Cutting a C₂₀H₁₄ hydrocarbon with four hexagons into fragments: lower bounds in the extended Hubbard model

The molecule is C₂₀H₁₄, with the SMILES C=C1C=CC2=C(C1=C)C1=CC3=CC=CC=C3C=C1C=C2. Its 20 carbons, numbered in that order, have one π orbital each, and the 23 bonds are 1–2–…–8, 9–10–…–20, 2–7, 5–20, 6–9, 9–18 and 11–16. The Hamiltonian is H = −t Σ hᵢⱼ + U Σ nᵢ↑nᵢ↓ + V Σ (nᵢ − 1)(nⱼ − 1), where hᵢⱼ = Σσ (c†ᵢσ cⱼσ + h.c.) hops along a bond. Here t = 1, U = 8 and V = 1 on the bonds, so energies are in units of t.

We bound E₀, the lowest energy of this finite lattice model with 20 π electrons, using interacting pieces of at most six atoms.

Bounds are rounded outwards (lower ones down, upper ones up, after a tiny safety margin that can shift even round values). Gaps and percentages come from the printed numbers.

From above, the best determinant found, which breaks spin symmetry with |n↑ − n↓| up to 0.96, gives −6.358 and a matrix-product state of bond dimension 300 gives E₀ ≤ −8.066, with a hopping energy of −15.1. For a lower bound, put xᵢ = nᵢ − 1 and qᵢ = xᵢ²/2. Since Σxᵢ = 0, the on-site terms equal 8Σqᵢ. If H is cut into pieces, E₀ is at least the sum of their lowest eigenvalues, each taken over all electron numbers N and spins S (Anderson's bound).

Start with the bonds. Each term is shared equally among those of the 23 pieces that contain it. Like pieces share a row.

piece | how many | N, S | energy ≥
−h₁₂ + 8q₁ + (8/3)q₂ + x₁x₂ | 2 | 2, 0 | −0.7820
−h₂₃ + (8/3)q₂ + 4q₃ + x₂x₃ | 10 | 2, 0 | −1.1488
−h₂₇ + (8/3)(q₂ + q₇) + x₂x₇ | 6 | 2, 0 | −1.3334
−h₃₄ + 4(q₃ + q₄) + x₃x₄ | 5 | 2, 0 | −1.0001

So E₀ ≥ −2×0.7820 − 10×1.1488 − 6×1.3334 − 5×1.0001 = −26.0529. The pieces' ground states disagree: ⟨q₂⟩ is 0.066 in {1, 2} but 0.154 in {2, 7} (the trial state has 0.058). Moving a little of a term to the piece where it contributes the higher energy raises the sum.

The next table tunes the shares, then adds a free-electron piece that spans the whole graph (its minimum is −Σ|one-electron levels|), and then lets overlapping pieces trade terms Sᵢ·Sⱼ, xᵢxⱼ and longer hops that cancel in the sum. A piece that lies inside a larger one is dropped. A linking piece is a bond that those rings miss, with its neighbours if that makes at most six.

pieces | how many | atoms in each | equal | tuned | free piece | trades | gap/hopping energy | seconds
bonds | 23 | 2 | −26.06 | −25.62 | −20.80 | −20.80 | 84% | 3.8
stars (an atom and its neighbours) | 18 | 3–4 | −13.57 | −10.19 | −10.19 | −10.15 | 14% | 6.0
connected triples | 34 | 3 | −15.61 | −12.74 | −12.74 | −12.70 | 31% | 20
hexagons with linking pieces | 6 | 4–6 | −11.60 | −10.65 | −10.65 | −10.58 | 17% | 17
connected sets of four | 57 | 4 | −14.84 | −9.90 | −9.90 | −9.57 | 10% | 200
bonds with all their neighbours | 21 | 4–6 | −12.72 | −9.32 | −9.32 | −9.08 | 6.7% | 120

For the bonds with all their neighbours, the three steps remove 73%, 0% and 5% of the equal shares' gap. The stars end above the hexagons with linking pieces, although the latter have up to six atoms.

Here is a whole certificate on the hexagons with linking pieces, with the shares from the column “tuned” rounded. A piece's slack is its mean in the trial state less its bound.

piece | copies | N, S | energy ≥ | slack
−h₁₂ − 0.7h₂₃ − 0.5h₂₇ + 8q₁ + 8.2q₂ + 0.8q₃ − 0.1q₇ + x₁x₂ − 0.4x₂x₃ + 0.5x₂x₇ | 1 | 3, 1/2 or 5, 1/2 | −0.833 | 0.077
−0.3(h₂₃ + h₅₆) − (h₃₄ + h₄₅) − 0.1h₆₇ − 0.1q₂ + 7.2q₃ + 8q₄ + 3.7q₅ + 0.8q₆ + 1.4x₂x₃ + x₃x₄ + x₄x₅ + 0.4x₅x₆ + 0.2x₆x₇ | 1 | 6, 0 | −1.300 | 0.305
−0.5h₂₇ − 0.9h₆₇ − h₇₈ − 0.1q₂ + 1.6q₆ + 8.1q₇ + 8q₈ + 0.5x₂x₇ + 0.8x₆x₇ + x₇x₈ | 1 | 3, 1/2 or 5, 1/2 | −1.075 | 0.238
−0.7h₅₆ − (h₅,₂₀ + h₆₉ + h₁₈,₁₉ + h₁₉,₂₀) − 0.8h₉,₁₈ + 4.3q₅ + 5.6q₆ + 5.4q₉ + 4.5q₁₈ + 8(q₁₉ + q₂₀) + 0.6x₅x₆ + x₅x₂₀ + x₆x₉ + x₁₈x₁₉ + x₁₉x₂₀ − 0.1x₉x₁₈ | 1 | 6, 0 | −2.633 | 0.867
−(h₉,₁₀ + h₁₀,₁₁ + h₁₆,₁₇ + h₁₇,₁₈) − 0.2h₉,₁₈ − 0.3h₁₁,₁₆ + 2.6q₉ + 8(q₁₀ + q₁₇) + 3.7q₁₁ + 3.6q₁₆ + 3.5q₁₈ + x₉x₁₀ + x₁₀x₁₁ + x₁₆x₁₇ + x₁₇x₁₈ + 1.1x₉x₁₈ + 1.5x₁₁x₁₆ | 1 | 6, 0 | −2.404 | 0.698
−(h₁₁,₁₂ + h₁₂,₁₃ + h₁₃,₁₄ + h₁₄,₁₅ + h₁₅,₁₆) − 0.7h₁₁,₁₆ + 4.3q₁₁ + 8(q₁₂ + q₁₃ + q₁₄ + q₁₅) + 4.4q₁₆ + x₁₁x₁₂ + x₁₂x₁₃ + x₁₃x₁₄ + x₁₄x₁₅ + x₁₅x₁₆ − 0.5x₁₁x₁₆ | 1 | 6, 0 | −2.450 | 0.445

So E₀ ≥ −0.833 − 1.300 − 1.075 − 2.633 − 2.404 − 2.450 = −10.695. The slacks add up to 2.630, which is this certificate's gap up to rounding, and 33% of that lies in the piece on {5, 6, 9, 18, 19, 20}. The best entry in the table of all the cuts gives −9.08 ≤ E₀ ≤ −8.066.